Li₆¹⁷⁺ as an even chain of six: a lower bound from the local energy of a combination of Slater functions

An electron moves around these fixed nuclei, with positions (x, y, z) in bohr:
  1: charge 3 at (0, 0, −1.5)
  2: charge 3 at (0, 0, −0.9)
  3: charge 3 at (0, 0, −0.3)
  4: charge 3 at (0, 0, 0.3)
  5: charge 3 at (0, 0, 0.9)
  6: charge 3 at (0, 0, 1.5)
E is the ground-state energy. In atomic units, without the constant repulsion between the nuclei, H = −∇²/2 + V, where V is the sum over the nuclei of −(charge)/(distance from the nucleus). Write Δ for ∇².
A variational calculation with many Gaussians gives E ≈ −22.00 (computed). The task is to prove a lower bound without a basis set.

Terms that are alike share a coefficient, and are written as sums:
  Σ is over all the nuclei
  Σ_A is over nuclei 1 and 6
  Σ_B is over nuclei 2 and 5
  Σ_C is over nuclei 3 and 4
  Σ_K is over the pairs (1, 2) and (6, 5), 0.60 apart
  Σ_L is over the pairs (2, 3) and (5, 4), 0.60 apart
  Σ_M is over the pair (3, 4), 0.60 apart
Inside a sum, a is the electron's distance from the first nucleus and b from the second. So |∇a| = 1 and Δa = 2/a, and c = ∇a·∇b is the cosine of the angle between the directions to the two nuclei. Also r² = x² + y² + z².

For a positive function P, which may have cusps but no kink across a surface, the local energy of φ = P is
  W = Hφ/φ = V − ΔP/(2P).
For any state ψ, integration by parts gives ⟨ψ|H − W|ψ⟩ = ∫|∇ψ − ψ∇φ/φ|²/2 ≥ 0, so E ≥ inf W (Barta's inequality). If P is a linear combination of fixed functions, W ≥ a given bound is one linear constraint on the coefficients for each point, so the best bound comes from linear programs, and needs no integrals. Only a few constraints are active. Adding a multiple of f to P changes W at the rate ((V − W)f − Δf/2)/P. The sum of these rates, weighted by the active constraints' Lagrange multipliers, is the rate at which the best bound starts to change, so it gives the coefficient's sign. The exception is an f that outgrows P far away, as a negative coefficient would then make P negative. Limits are for ε → 0⁺. Where W diverges, the constraint is that its leading coefficient is not negative, and the rates are those of that coefficient. The rates use the printed coefficients. Multipliers and optimized values are only computed. The multipliers add up to 1, apart from those where W diverges, and negligible ones are left out. “Proved” means that P > 0 and W ≥ the bound were verified for all configurations by interval arithmetic on boxes, with 1/r as a coordinate far away, and with each pole bounded through its coefficient. Proved bounds are rounded down, and the gaps and their percentages come from the bounds and E as printed.

Far away, W tends to −k²/2 if P falls off as exp(−kr), so the bound can only approach E if k ≤ √(−2E) ≈ 6.63. Start with equal orbitals on all the nuclei, P = Σ(exp(−6.1a)). At a nucleus, W has a pole with coefficient 6.1/P minus the charge. For one nucleus of each kind:
  nucleus 1: P ≈ 1.026, coefficient 2.945
  nucleus 2: P ≈ 1.052, coefficient 2.798
  nucleus 3: P ≈ 1.053, coefficient 2.793
No pole is negative, and E ≥ −29.3 is proved, which leaves a gap of 7.3 to the computed E. W is lowest at (0, 0, 0), 0.30 from nuclei 3 and 4, which is constraint (1).

Each new term comes from a scan of simple ones, with exponents and constants sized from the variational calculation. Every candidate in turn is added, with all the coefficients roughly optimized, and is set aside if that fails or makes them very large. One of the rest is picked by how close its bound comes to the computed E, with a penalty for a long formula. The other candidates shown are sampled afterwards, favouring those that gain, but leaving out any that beat it or nearly tie. Pairs of the candidates shown are tried too, though some may be skipped. A pair is kept only if it looks clearly better than those tried that include the term picked and have no tiny coefficient. The search also tries dropping a term that it added earlier. These tries are reported only when they are adopted.

Round 1. About 100 candidates are tried for a term βf, including these:
  f = exp(−10√(0.2 + r²)), Δf = (100r²/(0.2 + r²) + 10r²/((0.2 + r²)√(0.2 + r²)) − 30/√(0.2 + r²)) exp(−10√(0.2 + r²)).
  f = Σ_K((a + b) exp(−3.05a − 3.05b)), Δf = Σ_K((2/a − 6.1(a + b)/a + 2/b − 6.1(a + b)/b − 12.2(1 + c) + 18.605(1 + c)(a + b)) exp(−3.05a − 3.05b)). It outgrows P far away, so β ≥ 0.
  f = Σ_L(ab exp(−3.05a − 3.05b)), Δf = Σ_L((2a/b + 2b/a − 6.1a(2 + c) − 6.1b(2 + c) + 2c + 18.605ab(1 + c)) exp(−3.05a − 3.05b)). It outgrows P far away, so β ≥ 0.
  f = Σ_C(a exp(−6.1a)), Δf = Σ_C((2/a − 24.4 + 37.21a) exp(−6.1a)). It outgrows P far away, so β ≥ 0.
With all the coefficients optimized again:
  f | rate at (1) | best β | bound
  exp(−10√(0.2 + r²)) | 1.1 | 0.56 | −28.7
  Σ_K((a + b) exp(−3.05a − 3.05b)) | −0.099 | no gain (meaning under about 1% of what is left to gain)
  Σ_L(ab exp(−3.05a − 3.05b)) | 0.20 | 17 | −27.3
  Σ_C(a exp(−6.1a)) | 2.8 | 2.7 | −26.6
Keep Σ_C(a exp(−6.1a)), so that P = Σ(exp(−6.1a)) + β Σ_C(a exp(−6.1a)).
With β = 2.7, E ≥ −26.7 is proved, which leaves a gap of 4.7.
At the optimum, the active constraints are:
  (1) (0, 0, 1.19), 0.29 from nucleus 5: multiplier 0.81
  (2) (0, 0, 0.64), 0.26 from nucleus 5: multiplier 0.19

Round 2. About 100 candidates are tried for a term γf, including these:
  f = Σ_M(exp(−4.88a − 1.22b) + exp(−1.22a − 4.88b)), Δf = Σ_M((−9.76/a − 2.44/b + 1.4884(17 + 8c)) exp(−4.88a − 1.22b) + (−2.44/a − 9.76/b + 1.4884(17 + 8c)) exp(−1.22a − 4.88b)).
  f = Σ_L(exp(−3.05a − 6.1b)), Δf = Σ_L((−6.1/a − 12.2/b + 9.3025(5 + 4c)) exp(−3.05a − 6.1b)).
  f = Σ_M(exp(−6.1a − 3.05b) + exp(−3.05a − 6.1b)), Δf = Σ_M((−12.2/a − 6.1/b + 9.3025(5 + 4c)) exp(−6.1a − 3.05b) + (−6.1/a − 12.2/b + 9.3025(5 + 4c)) exp(−3.05a − 6.1b)).
  f = Σ_B(a exp(−20a)), Δf = Σ_B((2/a − 80 + 400a) exp(−20a)).
  f = Σ_B(a exp(−6.1a)), Δf = Σ_B((2/a − 24.4 + 37.21a) exp(−6.1a)).
  f = Σ_A(a³ exp(−6.1a)), Δf = Σ_A((12a − 48.8a² + 37.21a³) exp(−6.1a)). It outgrows P far away, so γ ≥ 0.
  f = Σ_K((a − b)² exp(−3.05a − 3.05b)), Δf = Σ_K((4(a − b)/a − 6.1(a − b)²/a − 4(a − b)/b − 6.1(a − b)²/b + 4(1 − c) + 18.605(1 + c)(a − b)²) exp(−3.05a − 3.05b)).
With all the coefficients optimized again:
  f | rates at (1), (2) | weighted sum | best γ | bound
  Σ_M(exp(−4.88a − 1.22b) + exp(−1.22a − 4.88b)) | −0.096, −1.1 | −0.29 | −0.20 | −26.6
  Σ_L(exp(−3.05a − 6.1b)) | −0.14, 2.6 | 0.38 | 0.21 | −26.6
  Σ_M(exp(−6.1a − 3.05b) + exp(−3.05a − 6.1b)) | −0.0055, −0.45 | −0.090 | no gain
  Σ_B(a exp(−20a)) | −0.20, −0.20 | −0.2 | −8.2 | −25.9
  Σ_B(a exp(−6.1a)) | 1.5, 1.1 | 1.4 | 1.6 | −25.3
  Σ_A(a³ exp(−6.1a)) | −0.049, −0.016 | −0.043 | no gain
  Σ_K((a − b)² exp(−3.05a − 3.05b)) | −1.9, 0.047 | −1.5 | no gain
Keep Σ_B(a exp(−6.1a)), so that P = Σ(exp(−6.1a)) + β Σ_C(a exp(−6.1a)) + γ Σ_B(a exp(−6.1a)).
With γ = 1.6 and β = 2.7, E ≥ −25.4 is proved, which leaves a gap of 3.4.
At the optimum, the active constraints are:
  (1) (0, 0, 0), 0.30 from nuclei 3 and 4: multiplier 0.77
  (2) (0, 0, 0.61), 0.29 from nucleus 5: multiplier 0.23
  (3) (ε, 0, 0.3), on nucleus 4: the coefficient of 1/ε in W, multiplier 0.82

Round 3. About 100 candidates are tried for a term δf, including these:
  f = Σ_K(ab exp(−5a − 5b)), Δf = Σ_K((2a/b + 2b/a − 10a(2 + c) − 10b(2 + c) + 2c + 50ab(1 + c)) exp(−5a − 5b)).
  f = Σ_B(a² exp(−20a)), Δf = Σ_B((6 − 120a + 400a²) exp(−20a)).
  f = Σ_M((a − b)² exp(−3.05a − 3.05b)), Δf = Σ_M((4(a − b)/a − 6.1(a − b)²/a − 4(a − b)/b − 6.1(a − b)²/b + 4(1 − c) + 18.605(1 + c)(a − b)²) exp(−3.05a − 3.05b)).
  f = Σ_B(a² exp(−10a)), Δf = Σ_B((6 − 60a + 100a²) exp(−10a)).
  f = Σ_L(exp(−6.1a − 3.05b)), Δf = Σ_L((−12.2/a − 6.1/b + 9.3025(5 + 4c)) exp(−6.1a − 3.05b)).
  f = Σ_C(a² exp(−10a)), Δf = Σ_C((6 − 60a + 100a²) exp(−10a)).
  f = Σ_C(exp(−20a)), Δf = Σ_C((400 − 40/a) exp(−20a)).
With all the coefficients optimized again:
  f | rates at (1), (2), (3) | weighted sum | best δ | bound
  Σ_K(ab exp(−5a − 5b)) | −0.00086, −0.0043, −0.00024 | −0.0018 | no gain
  Σ_B(a² exp(−20a)) | −0.0000058, −0.016, −0.0000060 | −0.0037 | −39 | −25.1
  Σ_M((a − b)² exp(−3.05a − 3.05b)) | −1.1, −0.051, 0.17 | −0.72 | −0.86 | −24.7
  Σ_B(a² exp(−10a)) | −0.0086, 0.11, −0.0024 | 0.017 | 7.5 | −25.1
  Σ_L(exp(−6.1a − 3.05b)) | −0.17, 2.6, 0.000070 | 0.47 | 0.10 | −25.2
  Σ_C(a² exp(−10a)) | 0.17, 0.081, −0.0024 | 0.15 | 7.8 | −24.4
  Σ_C(exp(−20a)) | −1.1, −0.52, 15 | 11 | 0.23 | −24.3
Keep Σ_C(exp(−20a)), so that P = Σ(exp(−6.1a)) + β Σ_C(a exp(−6.1a)) + γ Σ_B(a exp(−6.1a)) + δ Σ_C(exp(−20a)).
With δ = 0.2, γ = 2.5 and β = 4.5, E ≥ −24.5 is proved, which leaves a gap of 2.5.

So far, P = Σ(exp(−6.1a)) + 4.5 Σ_C(a exp(−6.1a)) + 2.5 Σ_B(a exp(−6.1a)) + 0.2 Σ_C(exp(−20a))
gives E ≥ −24.5. The gap is 11% of the binding energy, −E.

The search went further, and tried other values of k. Those steps are left out, as each gained little or was not proved, but they did lead to a better bound. The best one proved is E ≥ −24.3, which leaves a gap of 2.3, and comes from
  P = Σ(exp(−6.1a)) + 2.8 Σ_C(a exp(−6.1a)) + 2.6 Σ_B(a exp(−6.1a)) + 0.2 Σ_C(exp(−20a)) + 9 Σ_C(a² exp(−10a)).